Proving Temple's hypothesis for ¹Σ⁺, ³Σ⁺ and ³Π in BeLiHe⁷⁺ (line, R = 0.8 bohr)

Two electrons move in the continuum around fixed nuclei: Be, He and Li lie on a line in that order, with spacing R, where R = 0.8. In atomic units Ĥ = h₁ + h₂ + 1/r₁₂, with h = −∇²/2 − 4/r_Be − 2/r_He − 3/r_Li. Energies omit the nuclear repulsion, 6/0.8 + 8/0.8 + 12/1.6 = 25. The point group is C∞v, of whose rotations about the z axis only multiples of 45° are used to sort the states. In each of the sectors ¹Σ⁺ (totally symmetric), ³Σ⁺ and ³Π (transforming like x), the levels are E₀ ≤ E₁ ≤ …, with each multiplet counted once. How much repulsion must a bound on E₁ keep for Temple's inequality to bound E₀?

Bounds are rounded outwards (lower ones and ρ down, upper ones up). Gaps and widths come from the printed numbers, and the gaps are rounded up.

For a normalized ψ of K symmetrized correlated Gaussians, λ = ⟨Ĥ⟩ is an upper bound and r = (Ĥ − λ)ψ is the residual. If λ < ρ ≤ E₁, then (Ĥ − E₀)(Ĥ − ρ) ≥ 0, which gives Temple's E₀ ≥ λ − ‖r‖²/(ρ − λ). Even with half its kinetic energy, h is certified to stay above −23. So with T the electrons' kinetic energy and any s > 0, Ĥ + c ≥ (T + s)/2 for c = 46 + s/2. Dividing the product by Ĥ + c discounts the residual's short wavelengths, and gives the weighted bound E₀ ≥ λ − μ(ρ + c)/(ρ − λ) for a certified μ ≥ 2⟨r|(T + s)⁻¹|r⟩. Both norms are rounded up far enough to cover the rounding of λ.

The states of h below −1.84 are counted by the eigenvalues above 1 of its Birman–Schwinger kernel. Expanding that in 1950 Sturmians, with a bound on the rest, shows that eigenvalue number 32 is at most 0.967, so there are only 31: 11×σ + 6×π + 3×δ + φ. Gaussian orbitals |i⟩ approximate those, and 3×π + 4×σ + δ more, marked °, allow for correlation. Bounds on their residuals prove h ≥ Σ eᵢ|i⟩⟨i| − 1.84(1 − P), where P projects on all 43. These are the main ones used below, with their radius about the centre of charge, their mean inverse distance from each kind of centre (which shows where they sit) and their e:

orbital | √⟨r²⟩ | ⟨1/r_Be⟩ | ⟨1/r_He⟩ | ⟨1/r_Li⟩ | e
1σ | 0.750 | 3.69 | 1.53 | 0.72 | −12.630
2σ | 0.837 | 1.12 | 1.81 | 2.44 | −10.058
3σ | 0.904 | 1.32 | 1.96 | 1.92 | −7.247
1π | 1.05 | 1.09 | 1.18 | 0.83 | −5.949
4σ | 1.5 | 1.05 | 0.86 | 0.62 | −4.838
2π | 1.4 | 0.88 | 0.88 | 0.92 | −4.396
5σ | 1.7 | 0.79 | 0.81 | 0.80 | −4.136
6σ | 2.1 | 0.61 | 0.76 | 0.78 | −3.253
7σ | 1.6 | 0.86 | 0.82 | 0.90 | −3.107
4π | 2.0 | 0.63 | 0.61 | 0.65 | −2.733
5π | 2.6 | 0.50 | 0.50 | 0.50 | −2.438
10σ | 3.5 | 0.38 | 0.44 | 0.44 | −1.932
7π° | 1.5 | 1.25 | 1.06 | 1.20 | −1.367
8π° | 1.7 | 1.19 | 1.02 | 1.06 | −1.021
14σ° | 1.6 | 2.04 | 1.82 | 1.34 | −0.166

Without repulsion a configuration has its bare energy, the sum of its e. A state with an electron outside P is only known to lie above −12.630 − 1.84 = −14.470, a ceiling on every bound from these orbitals. Bazley's projection restores part of the repulsion: by Cauchy–Schwarz, 1/r₁₂ is at least the operator that is (Q r₁₂ Q)⁻¹ on a set Q of configurations and 0 elsewhere, so that replacement lowers every level. A bound is set either by an eigenvalue of the matrix inside Q or by something left outside. Q starts from the lowest two configurations. Each later step adds the lowest one outside if that holds the bound down, and otherwise the one that gains most at that step. The first few give a certificate: with their bare energies D on a diagonal and a rounded matrix M ≥ Q r₁₂ Q, completing squares in D + M⁻¹ − x leaves as many negative ones as there are eigenvalues below x. That is done with the exact M⁻¹ and shown rounded, without terms under 0.0005, and rounding M and x can leave it a little below the table's row for the same configurations. The conclusions use each table's last row, and not these short certificates. Each table also shows how far below λ the two bounds on E₀ fall with that ρ, rounded up.

¹Σ⁺ has 15·16/2 (σ⊗σ) + 9·10/2 (π⊗π) + 4·5/2 (δ⊗δ) + 1·2/2 (φ⊗φ) = 176 configurations. With K = 256 (49 s), λ = −23.195393, ‖r‖² = 1.23, s = 10, c = 51 and μ = 1.34×10⁻⁵.

added to Q | its bare energy | ρ set by | ρ | ρ − λ | Temple gap | weighted gap
nothing |  | 1σ 2σ | −22.688 | 0.507393 | 2.43 | 0.000748
(1σ)² | −12.630 − 12.630 = −25.260 | 1σ 2σ | −22.688 | 0.507393 | 2.43 | 0.000748
1σ 2σ | −12.630 − 10.058 = −22.688 | Q's matrix | −21.763 | 1.432393 | 0.859 | 0.000274
1σ 3σ | −12.630 − 7.247 = −19.877 | Q's matrix | −21.677 | 1.518393 | 0.811 | 0.000259
(2σ)² | −10.058 − 10.058 = −20.116 | Q's matrix | −21.666 | 1.529393 | 0.805 | 0.000258
1σ 5σ | −12.630 − 4.136 = −16.766 | Q's matrix | −21.660 | 1.535393 | 0.802 | 0.000257
2σ 4σ | −10.058 − 4.838 = −14.896 | Q's matrix | −21.655 | 1.540393 | 0.799 | 0.000256
all 176 |  | Q's matrix | −21.581 | 1.614393 | 0.762 | 0.000245

Dropping the repulsion already gives ρ > λ. For the first three, with x = −21.679:

rows of M | rows of M⁻¹, to four decimals | diagonal of D + M⁻¹ − x
0.607  −0.181  −0.023 | 1.7462  0.3132  0.1421 | −1.8348
−0.181  1.183  −0.383 | 0.3132  1.0060  0.3483 | −0.0030
−0.023  −0.383  1.127 | 0.1421  0.3483  1.0086 | 2.8106

The quadratic form is about 2.811(v₃ + 0.051v₁ + 0.124v₂)² − 1.842(v₁ − 0.160v₂)² + 0.0012v₂². Outside Q nothing is below (2σ)² at −20.116, so E₁ ≥ −21.679, against the table's −21.677.

³Σ⁺ has 15·14/2 (σ⊗σ) + 9·8/2 (π⊗π) + 4·3/2 (δ⊗δ) = 147 configurations. With K = 256 (49 s), λ = −21.858369, ‖r‖² = 1.18, s = 10, c = 51 and μ = 1.30×10⁻⁵.

added to Q | its bare energy | ρ set by | ρ | ρ − λ | Temple gap | weighted gap
nothing |  | 1σ 3σ | −19.877 | 1.981369 | 0.596 | 0.000205
1σ 2σ | −12.630 − 10.058 = −22.688 | 1σ 3σ | −19.877 | 1.981369 | 0.596 | 0.000205
1σ 3σ | −12.630 − 7.247 = −19.877 | Q's matrix | −19.003 | 2.855369 | 0.414 | 0.000146
1σ 6σ | −12.630 − 3.253 = −15.883 | Q's matrix | −18.991 | 2.867369 | 0.412 | 0.000146
1σ 14σ° | −12.630 − 0.166 = −12.796 | Q's matrix | −18.979 | 2.879369 | 0.410 | 0.000145
1σ 7σ | −12.630 − 3.107 = −15.737 | Q's matrix | −18.969 | 2.889369 | 0.409 | 0.000145
1σ 10σ | −12.630 − 1.932 = −14.562 | Q's matrix | −18.960 | 2.898369 | 0.408 | 0.000144
all 147 |  | Q's matrix | −18.902 | 2.956369 | 0.400 | 0.000142

Dropping the repulsion already gives ρ > λ. For the first three, with x = −18.992:

rows of M | rows of M⁻¹, to four decimals | diagonal of D + M⁻¹ − x
1.337  −0.281  −0.007 | 0.7868  0.1845  0.0191 | −2.9092
−0.281  1.219  −0.197 | 0.1845  0.8757  0.0794 | −0.0093
−0.007  −0.197  2.188 | 0.0191  0.0794  0.4643 | 3.5733

The quadratic form is about 3.573(v₃ + 0.005v₁ + 0.022v₂)² − 2.909(v₁ − 0.063v₂)² + 0.0006v₂². Outside Q nothing is below 1σ 4σ at −17.468, so E₁ ≥ −18.992, against the table's −18.991.

³Π has 15·9 (σ⊗π) + 9·4 (π⊗δ) + 4·1 (δ⊗φ) = 175 configurations. With K = 256 (79 s), λ = −17.62751, ‖r‖² = 1.47, s = 10, c = 51 and μ = 5.97×10⁻⁵. This ψ also reaches ³Φ, which Bazley's bound puts above −14.478.

added to Q | its bare energy | ρ set by | ρ | ρ − λ | Temple gap | weighted gap
nothing |  | 1σ 2π | −17.026 | 0.60151 | 2.45 | 0.00338
1σ 1π | −12.630 − 5.949 = −18.579 | 1σ 2π | −17.026 | 0.60151 | 2.45 | 0.00338
1σ 2π | −12.630 − 4.396 = −17.026 | Q's matrix | −16.328 | 1.29951 | 1.14 | 0.00160
1σ 5π | −12.630 − 2.438 = −15.068 | Q's matrix | −16.312 | 1.31551 | 1.12 | 0.00158
1σ 8π° | −12.630 − 1.021 = −13.651 | Q's matrix | −16.298 | 1.32951 | 1.11 | 0.00156
1σ 4π | −12.630 − 2.733 = −15.363 | Q's matrix | −16.287 | 1.34051 | 1.10 | 0.00155
1σ 7π° | −12.630 − 1.367 = −13.997 | Q's matrix | −16.278 | 1.34951 | 1.09 | 0.00154
all 175 |  | Q's matrix | −16.251 | 1.37651 | 1.07 | 0.00151

Dropping the repulsion already gives ρ > λ. For the first three, with x = −16.313:

rows of M | rows of M⁻¹, to four decimals | diagonal of D + M⁻¹ − x
1.184  −0.223  −0.044 | 0.8714  0.1362  0.0314 | −1.3946
−0.223  1.500  −0.317 | 0.1362  0.7056  0.0886 | −0.0074
−0.044  −0.317  2.592 | 0.0314  0.0886  0.3972 | 1.6422

The quadratic form is about 1.642(v₃ + 0.019v₁ + 0.054v₂)² − 1.395(v₁ − 0.096v₂)² + 0.0008v₂². Outside Q nothing is below 2σ 1π at −16.007, so E₁ ≥ −16.313, against the table's −16.312.

Below, E₀ is enclosed by λ and the smallest gap. Separate Ritz calculations bound E₁ from above. The width of E₀'s enclosure is given relative to the ionization energy (the ion's ground energy, from a separate trial function, less this level's upper bound: −12.628 + 23.195 = 10.567 for ¹Σ⁺, −12.628 + 21.858 = 9.230 for ³Σ⁺, −12.628 + 17.627 = 4.999 for ³Π).

sector | leading configurations of E₀ → E₁ (uncertified) | E₀ | width | E₁ | E₁ − E₀
¹Σ⁺ | (1σ)² (92%) → 1σ 2σ (89%) | [−23.195638, −23.195393] | 0.0023% | [−21.581, −21.494] | [1.614, 1.702]
³Σ⁺ | 1σ 2σ (99%) → 1σ 3σ (99%) | [−21.858511, −21.858369] | 0.0015% | [−18.902, −18.871] | [2.956, 2.988]
³Π | 1σ 1π (97%) → 1σ 2π (96%) | [−17.62902, −17.62751] | 0.030% | [−16.251, −16.226] | [1.376, 1.404]

The second Ritz value of ψ's Gaussians, −18.868 in ³Σ⁺ and −16.219 in ³Π, is above E₁ and would be a false ρ. The lowest triplet is ³Σ⁺, as the same methods give ³Π ≥ −17.62902, ³Δ ≥ −15.531, ³Φ ≥ −14.478 and at least −14.470 in every other sector.